5 to 26 fermions held together by a Gaussian well

N identical fermions move in the three-dimensional continuum at zero total momentum, with H = Σpᵢ²/2m + Σv(rᵢⱼ) over all pairs and v(r) = −8 exp(−r²). Units are ħ = m = 1. They have two spin states. Bound the bottom E of the spectrum when these hold 3 + 2, 4 + 3, 6 + 6 or 13 + 13 particles.

Bounds are rounded outwards (lower ones down, upper ones up), with each boson energy in the summary rounded up. Gaps come from the printed numbers.

Pairs. At zero total momentum H is the sum over pairs of ap² + v with a = 2/N (Hall–Post), so an even pair is above that operator's lowest even level, and an odd pair above its lowest odd one (0 if there is none). Even pairs outnumber odd ones by at most Σ(column − row) over the Young diagram whose columns are the spin populations.
Stars. H is also half the sum, over each choice of a central particle, of the others moving independently around it in ap² + v with a = 1/(N − 1) (Lévy-Leblond). They must fill its levels by Pauli's rule. Let Fₙ be the sum of the lowest n states; labels such as 1p count the levels within a partial wave. A spin state with n particles then contributes [(N − n)Fₙ + nFₙ₋₁]/2.
Upper bounds come from determinants of oscillator orbitals, the lowest being exp(−r²/2s), filled in the order x, y, z, xx, xy, xz, yy, …. With Q quanta, their internal kinetic energy is (Q + (3/2)(N − 1))/2s, and their potential energy is a sum of Talmi integrals Iₖ, the means of v in the densities r²ᵏ exp(−r²/2s). As v is concave in r², any tangent α + λr² lies above it, and that solvable problem bounds E from the same side (envelope theory).

N = 3 + 2. At a = 2/5 the even and odd levels are at least −3.425 and −1.027. The diagram gives −2, so at least 6 of the 10 pairs are odd, and E ≥ 4 × (−3.425) + 6 × (−1.027) ≥ −19.87. At a = 1/4 the lowest states are at or above −4.246 (1s) and −2.120 (1p ×3), so E ≥ F₃ + 3 F₂ + F₁ = 1 × (−8.486) + 3 × (−6.366) + 1 × (−4.246) ≥ −31.83. The determinant has Q = 3 and ⟨H⟩ = 4.5/s + (7/2)I₀ + (11/2)I₁ + I₂. At s = 0.194, I₀, I₁, … ≈ −4.892, −3.525, −2.539, so ⟨H⟩ ≈ 23.20 − 39.05 and E ≤ −15.85. The tangent at r = 0.85 has α ≈ −6.6907 and λ ≈ 3.8843, so E ≤ 10α + 9√(10λ) ≤ −10.81.

N = 4 + 3. At a = 2/7 the even and odd levels are at least −4.025 and −1.813. The diagram gives −6, so on average at least 13.5 of the 21 pairs are odd, and E ≥ 7.5 × (−4.025) + 13.5 × (−1.813) ≥ −54.67. At a = 1/6 the lowest states are at or above −4.859 (1s) and −3.006 (1p ×3), so E ≥ 1.5 F₄ + 4 F₃ + 1.5 F₂ = 1.5 × (−13.877) + 4 × (−10.871) + 1.5 × (−7.865) ≥ −76.10. The determinant has Q = 5 and ⟨H⟩ = 7/s + 6I₀ + (25/2)I₁ + (5/2)I₂. At s = 0.148, I₀, I₁, … ≈ −5.422, −4.184, −3.228, so ⟨H⟩ ≈ 47.30 − 92.90 and E ≤ −45.60. The tangent at r = 0.771 has α ≈ −7.0394 and λ ≈ 4.4150, so E ≤ 21α + 14√(14λ) ≤ −37.76.

N = 6 + 6. At a = 1/6 the even and odd levels are at least −4.859 and −3.006. The diagram gives −24, so at least 45 of the 66 pairs are odd, and E ≥ 21 × (−4.859) + 45 × (−3.006) ≥ −237.4. At a = 1/11 the lowest states are at or above −5.617 (1s), −4.153 (1p ×3), −2.942 (2s) and −2.799 (1d ×5), so E ≥ 6 F₆ + 6 F₅ = 6 × (−23.817) + 6 × (−21.018) ≥ −269.1. The determinant has Q = 14 and ⟨H⟩ = 15.25/s + (897/64)I₀ + (609/16)I₁ − (33/32)I₂ + (189/16)I₃ + (201/64)I₄. At s = 0.107, I₀, I₁, … ≈ −5.9808, −4.9266, −4.0581, −3.3428, −2.7535, so ⟨H⟩ ≈ 142.52 − 315.29 and E ≤ −172.7. The tangent at r = 0.721 has α ≈ −7.230 and λ ≈ 4.757, so E ≤ 66α + 30.5√(24λ) ≤ −151.2.

N = 13 + 13. At a = 1/13 the even and odd levels are at least −5.794 and −4.429. The diagram gives −143, so at least 234 of the 325 pairs are odd, and E ≥ 91 × (−5.794) + 234 × (−4.429) ≥ −1564. At a = 1/25 the lowest states are at or above −6.380 (1s), −5.352 (1p ×3), −4.432 (2s), −4.370 (1d ×5) and −3.539 (2p ×3), so E ≥ 13 F₁₃ + 13 F₁₂ = 13 × (−59.335) + 13 × (−55.796) ≥ −1497. The determinant has Q = 48 and ⟨H⟩ = 42.75/s + ⟨V⟩. At s = 0.0673, ⟨H⟩ ≈ 635 − 1722 and E ≤ −1087. The tangent at r = 0.642 has α ≈ −7.481 and λ ≈ 5.298, so E ≤ 325α + 85.5√(52λ) ≤ −1012.

Summary. The first bound puts every pair in the even level. The gap is between the best lower bound and the upper one, relative to the size of the lower bound.
N | no Pauli rule | parity | stars | upper bound | gap
3 + 2 | −34.25 | −19.87 | −31.83 | −15.85 | 20% (parity)
4 + 3 | −84.53 | −54.67 | −76.10 | −45.60 | 17% (parity)
6 + 6 | −320.7 | −237.4 | −269.1 | −172.7 | 27% (parity)
13 + 13 | −1884 | −1564 | −1497 | −1087 | 27% (stars)
Subtracting the energy of a Gaussian state of as many bosons proves that antisymmetry costs at least −19.87 + 34.00 = 14.13 for N = 5, −54.67 + 84.21 = 29.54 for N = 7, −237.4 + 320.2 = 82.8 for N = 12 and −1497 + 1882 = 385 for N = 26.